Do 3pσ and 3dσ cross in NaHe¹²⁺?

An electron in ℝ³ has H = −½Δ − 11/r_A − 2/r_B in atomic units, with A and B fixed R apart. In ξ = (r_A+r_B)/R and η = (r_B−r_A)/R, the level 3pσ has axial angular momentum m = 0, one node in ξ and one node in η, and 3dσ has m = 0, no node in ξ and 2 nodes in η (the names are those of the united atom). Are their energies E(R) ever equal?

Bounds are rounded outwards (lower ones down, upper ones up). The column "apart by at least" and the percentage come from the printed bounds.

3pσ starts from charge 13's 3p as −169/18 − 18.36R². 2sσ and 3pσ never cross, so at large R they end at −121/8 (n = 2 on A) and −121/18 (n = 3 on A), 3pσ with parabolic numbers n₁ = 1, n₂ = 1. There it is about −121/18 − 2/R.
3dσ starts from charge 13's 3d as −169/18 − 2.623R². 1sσ, 2pσ and 3dσ never cross, so at large R they end at −121/2 (n = 1 on A), −121/8 (n = 2 on A) and −121/18 (n = 3 on A), 3dσ with parabolic numbers n₁ = 0, n₂ = 2. There it is about −121/18 − 2/R − 18/(11R²).
These series put 3pσ lower at small R and 3dσ lower at large R.

With E = −2p²/R², 2r_Ar_B(H−E) is the sum of X = −∂(ξ²−1)∂ + p²(ξ²−1) − 13Rξ on ξ > 1 and Y = −∂(1−η²)∂ + p²(1−η²) − 9Rη on |η| < 1. 3pσ pairs X's second eigenvalue α with Y's second β, and 3dσ the lowest with the third. As α + β grows with p and vanishes at the level, a level is above a trial energy exactly when its α + β > 0 there. On Laguerre and Legendre series, X and Y are diagonal plus a sum of squares. Dropping the squares beyond a cut gives exact floors under α and β, and zeroing the coefficients beyond it gives ceilings.
At R = 0.25 and p = 0.55, 3pσ has α ≤ −2.55 and β ≤ 2.50, so α + β ≤ −0.05; 3dσ has α ≥ −6.20 and β ≥ 6.26, so α + β ≥ 0.06. So 3pσ < −2(0.55/0.25)² < 3dσ.
At R = 0.4 and p = 0.88, 3pσ has α ≥ −2.97 and β ≥ 3.03, so α + β ≥ 0.06; 3dσ has α ≤ −6.8 and β ≤ 6.7, so α + β ≤ −0.1. So 3dσ < −2(0.88/0.4)² < 3pσ.
Hence they cross between 0.25 and 0.4. At 0.4, cuts at N Laguerre and L Legendre terms give:
N | L | 3dσ | 3pσ | apart by at least | time
3 | 4 | [−10.62, −9.88] | [−9.68, −9.56] | 0.2 | 10 ms
3 | 6 | [−9.942, −9.939] | [−9.575, −9.574] | 0.364 | 9 ms

Bisecting [0.25, 0.4], with cuts that enclose each level to 1/30 of their difference before rounding:
R | 3pσ | 3dσ | lower | N, L (each the larger of the two levels')
0.3 | [−9.762, −9.760] | [−9.674, −9.673] | 3pσ | 3, 6
0.35 | [−9.69, −9.67] | [−9.80, −9.79] | 3dσ | 3, 6
0.32 | [−9.733, −9.732] | [−9.720, −9.719] | 3pσ | 4, 6
0.34 | [−9.701, −9.698] | [−9.769, −9.768] | 3dσ | 3, 6
0.33 | [−9.717, −9.715] | [−9.744, −9.743] | 3dσ | 3, 6
0.325 | [−9.7247, −9.7245] | [−9.7312, −9.7309] | 3dσ | 4, 7
0.322 | [−9.7295, −9.7293] | [−9.7239, −9.7237] | 3pσ | 4, 7
0.324 | [−9.7263, −9.7261] | [−9.7287, −9.7286] | 3dσ | 4, 7
0.323 | [−9.7279, −9.7277] | [−9.7263, −9.7262] | 3pσ | 5, 7
A crossing lies in [0.323, 0.324], a range of 0.31%. The product RE falls as R grows, by the virial theorem, so the energy there is between 0.324×(−9.7262)/0.323 ≥ −9.757 and 0.323×(−9.7278)/0.324 ≤ −9.697, using long cuts for 3pσ's floor at 0.324 and its ceiling at 0.323.

There, uncertified, 3pσ has kinetic energy 9.21, ⟨ξ⟩ = 2.61 and ⟨η⟩ = −0.20 in its eigenfunctions of X and Y, and 3dσ has 10.50, 3.35 and −0.15, so the slopes differ by 1.29/0.323 ≈ 4.0. Both have m = 0, yet the non-crossing rule fails, because α is a further conserved quantity: about −2.75 for 3pσ and −6.44 for 3dσ.

Since RE falls, on a stretch [x, y] the difference 3pσ − 3dσ is at least (y × 3pσ's floor at y − x × 3dσ's ceiling at x)/y:
on [0.68, 0.8], (0.68×10.8 − 0.8×8.8)/0.8 ≥ 0.380;
on [0.596, 0.68], (0.596×10.6 − 0.68×9)/0.68 ≥ 0.290;
on [0.539, 0.596], (0.539×10.4 − 0.596×9.2)/0.596 ≥ 0.205;
on [0.498, 0.539], (0.498×10.2 − 0.539×9.3)/0.539 ≥ 0.124;
on [0.468, 0.498], (0.468×10.16 − 0.498×9.34)/0.498 ≥ 0.207;
on [0.445, 0.468], (0.445×10.08 − 0.468×9.42)/0.468 ≥ 0.164;
on [0.427, 0.445], (0.427×10.02 − 0.445×9.47)/0.445 ≥ 0.144;
on [0.4, 0.412], (0.4×9.94 − 0.412×9.55)/0.412 ≥ 0.100.
With one more such stretch, not shown, that excludes a crossing from 0.4 to 0.8.